A moment bootstrap for the extended Hubbard model on the square lattice at n = 1

Spin-½ electrons move on an infinite two-dimensional lattice. The bond vectors, in the lattice basis, are (1,0), (0,1). Each site has four bonds.

  H = Σ_bonds [−t T_ij + V q_i q_j] + Σ_sites (U/2) q_i²,

with T_ij = Σ_σ (c†_iσ c_jσ + h.c.) and q_i = n_i − 1. Here t = 1, V = 3 and U = 8. There is n = 1 electron per site, and e is the ground-state energy per site. Which families of operators raise the lower bound on e most?

Bounds on e are rounded outwards (lower ones down, upper ones up). Gaps and percentages come from the rounded bounds.

For any operators O_a, the matrix ⟨O_a† O_b⟩ is positive semidefinite. The expectation values (moments) of a ground state averaged over the symmetries of H, particle–hole included, obey this. So the least energy of all symmetric moments that do, and that have the given density, is a lower bound, which a sum of squares certifies. Sites are named by position, so 10 is the site at (1,0). The equation of motion
  [c↑(11), H] = −[c↑(01) + c↑(10) + c↑(12) + c↑(21)] + 8(n↓(11) − ½) c↑(11) + 3 [q(01) + q(10) + q(12) + q(21)] c↑(11)
suggests which O to try.

Positive density matrices on single bonds, kept throughout, give e ≥ −5.1232. At that optimum the amplitudes g = ⟨c†_i↑ c_j↑⟩ around a site have Σg² = 4 × 0.485² ≈ 0.941, above Pauli's limit ⟨n↑⟩(1 − ⟨n↑⟩) = 0.500 × 0.500 ≈ 0.250. Operators are taken from windows: those of radius 0 to 2, counted in bonds, around the sites 00 01 02 10 11 hold 5, 14 and 27 sites. Taking as O every c_i and c†_i in the largest window gives −3.6115. That optimum has Σg² = 4 × 0.2134² ≈ 0.182. The site is empty, spin up, spin down or doubly occupied with probabilities 0.476, 0.024, 0.024 and 0.476, for which Cauchy–Schwarz allows 0.024(√0.476 + √0.476)² ≈ 0.046, so no state has these moments. Adding b_iσ = (2n_i,−σ − 1)c_iσ gives −3.0452. With windows of radius 0, 1 and 2 this bound is −3.4019, −3.0805 and −3.0452.

Upper bounds come from trial states. Uncorrelated sites, filled at random so as to minimize just the on-site terms, have energy 0. A Hartree–Fock state in a doubled cell (densities that differ by up to 1.91 on equivalent sites) gives e ≤ −2.2972. Separate strips holding 7/8 of the bonds, in matrix-product states of bond dimension 50, give e ≤ −1.5905. A gap is the distance from a lower bound to −2.2972, relative to the energy 2.2972 gained over the uncorrelated sites.

Each round now tries every remaining family and keeps the best. One-site operators fill the window of radius 2, and the others that of radius 1, which has 19 bonds. Here a pair i, j is a bond; a triple i, j, k is any three connected sites; l is two bonds from i; S is the spin. Adjoints and all spin components are included. The 4-site ρ is the density matrix of the sites 00 01 10 11. A ground state also has ⟨[H, O]⟩ = 0, which is tried for number-conserving O of low degree whose equation needs no new moments. Trials above a size limit were skipped. Each entry is the rise of the rounded lower bound, in percent of the distance 0.7480 from −3.0452 to the upper bound, and 0 stands for anything under 0.05.
family | new moments at first | round 1 | round 2 | round 3 | round 4 | round 5
{n_i, n_i², S_i, c†_i c_j} | 139 | 56.2 | 0.9 | 1.3 | kept | kept
{c_i c_i, c_i c_j} | 53 | 0 | 0 | 0 | 0 | 0
q_i c_j | 67 | 85.7 | kept | kept | kept | kept
S_i c_j | 92 | 13.8 | 7.6 | kept | kept | kept
c†_i c_j c_j | 67 | 6.4 | 0.5 | 0.2 | 0.9 | kept
S_i S_j | 51 | 0 | 0 | 0 | 0 | 0
q_i q_j c_k | 518 | 0 | 0.1 | 0.1 | 0.1 | not tried
c_i c_l | 86 | 0 | 0 | 0 | 0 | 0
S_i c_l | 221 | 1.7 | 1.6 | 0.5 | 0.1 | 0.1
S_i S_l | 113 | 0 | 0 | 0 | 0 | 0
4-site ρ | 96 | 43.6 | 0.3 | 0 | 0 | 0
⟨[H, O]⟩ = 0 | 0 | no equations | no equations | no equations | 0.8 | 0.5
Once {n_i, n_i², S_i, c†_i c_j} is in, the gain from ⟨[H, O]⟩ = 0 grows from 0% to 0.8%. Once {n_i, n_i², S_i, c†_i c_j} is in, the gain from c†_i c_j c_j grows from 0.2% to 0.9%. Most of what {n_i, n_i², S_i, c†_i c_j} offered in round 1 is also supplied by q_i c_j. Most of what 4-site ρ offered in round 1 is also supplied by q_i c_j.

In the ladder each row adds to those above it. The last columns are some uncertified means at one optimum. Sums and limits use their unrounded values.
added | moments | largest matrix | seconds for this solve alone | lower bound | gap | q_i² | T_ij | q_i q_j | S_i·S_j | Σg² | its Cauchy–Schwarz limit
bonds only | 7 | 4 | <0.1 | −5.1232 | 123% | 0.621 | 1.940 | −0.621 | −0.284 | 0.941 | 0.235
c_i | 15 | 27 | <0.1 | −3.6115 | 57% | 0.952 | 0.854 | −0.952 | −0.036 | 0.182 | 0.046
b_i | 32 | 54 | <0.1 | −3.0452 | 33% | 0.787 | 0.735 | −0.787 | −0.091 | 0.135 | 0.167
q_i c_j | 99 | 92 | 0.1 | −2.4042 | 4.7% | 0.924 | 0.381 | −0.890 | −0.022 | 0.036 | 0.070
S_i c_j | 228 | 130 | 0.3 | −2.3475 | 2.2% | 0.934 | 0.337 | −0.902 | −0.013 | 0.028 | 0.062
{n_i, n_i², S_i, c†_i c_j} | 359 | 130 | 0.6 | −2.3380 | 1.8% | 0.935 | 0.328 | −0.903 | −0.012 | 0.027 | 0.061
c†_i c_j c_j | 498 | 168 | 0.9 | −2.3313 | 1.5% | 0.944 | 0.321 | −0.911 | −0.010 | 0.026 | 0.053
⟨[H, O]⟩ = 0 | 498 | 168 | 1 | −2.3275 | 1.3% | 0.954 | 0.299 | −0.924 | −0.009 | 0.022 | 0.044
A spin with four neighbours has Σ_j S_i·S_j ≥ −1.5. In the row 'b_i', a site holds a spin with probability 0.212, which allows −0.318, yet the sum is −0.364. The later rows respect this to 0.01.

From the bound −2.3275 after round 5, leaving out q_i c_j costs 0.2304; c_i costs 0.2057; {n_i, n_i², S_i, c†_i c_j} costs 0.0138; b_i costs 0.0064; S_i c_j costs 0.0046; c†_i c_j c_j costs 0.0044; ⟨[H, O]⟩ = 0 costs 0.0038.

The gap 0.0303 of the best bound splits among the terms of H by the difference of their uncertified means:
term | coefficient per site | mean in the bound | in the best trial state | part of the gap
q_i² | 4 | 0.9537 | 0.9575 | 0.015
T_ij | −2 | 0.2995 | 0.2875 | 0.024
q_i q_j | 6 | −0.9239 | −0.9254 | −0.009

Result: −2.3275 ≤ e ≤ −2.2972, a gap of 1.3%.